A moment bootstrap for the ionic t–V model on the two-leg ladder at n = 1/2

Spinless fermions move on an infinite one-dimensional lattice with sites A, B, C and D in each cell. Each cell's bonds, with the far end's cell offset in brackets, are of two types:
  α (legs): A–C, B–D, C–A(1), D–B(1), with t = 1, V = −1
  β (rungs): A–B, C–D, with t = 0.7, V = −0.7
Each site has three bonds.

  H = Σ_bonds [−t T_ij + V q_i q_j] + Σ_sites ε q_i,

with T_ij = c†_i c_j + h.c. and q_i = n_i − ½. Here ε = 2 on A and D; ε = −2 on B and C. There are n = 1/2 fermions per site, or 2 per cell, and e is the ground-state energy per site. Which families of operators raise the lower bound on e most?

Bounds on e are rounded outwards (lower ones down, upper ones up). Gaps and percentages come from the rounded bounds.

For any operators O_a, the matrix ⟨O_a† O_b⟩ is positive semidefinite. The expectation values (moments) of a ground state averaged over the symmetries of H, particle–hole included, obey this. So the least energy of all symmetric moments that do, and that have the given density, is a lower bound, which a sum of squares certifies. Sites are named by position, so B1 is site B of cell 1. The equations of motion
  [c(A1), H] = −[c(C0) + c(C1)] + 2 c(A1) − 0.7 c(B1) − [q(C0) + q(C1)] c(A1) − 0.7 q(B1) c(A1),
  [c(B1), H] = −[c(D0) + c(D1)] − 0.7 c(A1) − 2 c(B1) − [q(D0) + q(D1)] c(B1) − 0.7 q(A1) c(B1)
suggest which O to try.

Positive density matrices on single bonds, kept throughout, give e ≥ −1.342530. At that optimum the amplitudes g = ⟨c†_i c_j⟩ around site A have Σg² = 3 × 0.4018² ≈ 0.484, above Pauli's limit ⟨n⟩(1 − ⟨n⟩) = 0.202 × 0.798 ≈ 0.161. Operators are taken from windows: those of radius 0 to 15, counted in bonds, around the sites A0 B0 C0 D0 A1 B1 C1 D1 hold 8, 12, 16, 20, …, 64 and 68 sites. Taking as O every c_i and c†_i in the largest window gives −1.021527. With windows of radius 0, 1, 2, 3, 5, 8, 12 and 15 this bound is −1.027608, −1.022609, −1.021914, −1.021624, −1.021530, −1.021527, −1.021527 and −1.021527.

Upper bounds come from trial states. Uncorrelated sites, filled at random so as to minimize just the on-site terms, have energy −0.6625. A Hartree–Fock state with about equal densities on equivalent sites gives e ≤ −1.008073. Matrix-product states of bond dimension 16 and 40 give e ≤ −1.009274 and −1.009276. A gap is the distance from a lower bound to −1.009276, relative to the energy −0.6625 + 1.009276 = 0.346776 gained over the uncorrelated sites.

Each round now tries every remaining family and keeps the best. One-site operators fill the window of radius 7, and the others that of radius 6, which has 46 bonds. Here a pair i, j is a bond; a triple i, j, k is any three connected sites; l is two bonds from i. Adjoints are included. The 6-site ρ is the density matrix of the sites A0 B0 C0 D0 A1 B1. A ground state also has ⟨[H, O]⟩ = 0, which is tried for number-conserving O of low degree whose equation needs no new moments. Each entry is the rise of the rounded lower bound, in percent of the distance 0.012251 from −1.021527 to the upper bound, and 0 stands for anything under 0.05.
family | new moments at first | round 1 | round 2
{n_i, c†_i c_j} | 195 | 43.3 | 0.7
c_i c_j | 59 | 0 | 0
q_i c_j | 313 | 86.7 | kept
c_i c_j c_k | 189 | 0 | 0
c†_i c_l | 165 | 0 | 0
6-site ρ | 139 | 64.6 | 9.2
⟨[H, O]⟩ = 0 | 0 | no equations | 0.2
Most of what 6-site ρ offered in round 1 is also supplied by q_i c_j. Most of what {n_i, c†_i c_j} offered in round 1 is also supplied by q_i c_j.

In the ladder each row adds to those above it. The last columns are some uncertified means at one optimum. Sums and limits use their unrounded values.
added | moments | largest matrix | seconds for this solve alone | lower bound | gap | q_i on A and D | q_i on B and C | T_ij on α | q_i q_j on α | T_ij on β | Σg² | Pauli's limit
bonds only | 5 | 2 | <0.1 | −1.342530 | 96% | −0.298 | 0.298 | 0.804 | −0.250 | 0.804 | 0.484 | 0.161
c_i | 70 | 68 | 0.1 | −1.021527 | 3.5% | −0.340 | 0.340 | 0.445 | −0.156 | 0.267 | 0.117 | 0.135
q_i c_j | 383 | 160 | 3 | −1.010903 | 0.47% | −0.353 | 0.353 | 0.429 | −0.167 | 0.260 | 0.109 | 0.125
6-site ρ | 497 | 160 | 3 | −1.009780 | 0.15% | −0.355 | 0.355 | 0.428 | −0.170 | 0.259 | 0.108 | 0.124
all the others at once | 1241 | 245 | 11 | −1.009702 | 0.12% | −0.355 | 0.355 | 0.428 | −0.170 | 0.258 | 0.108 | 0.124

From the bound −1.009780 after round 2, leaving out c_i costs 0.013282; q_i c_j costs 0.003838; 6-site ρ costs 0.001123.

Result: −1.009702 ≤ e ≤ −1.009276, a gap of 0.12%.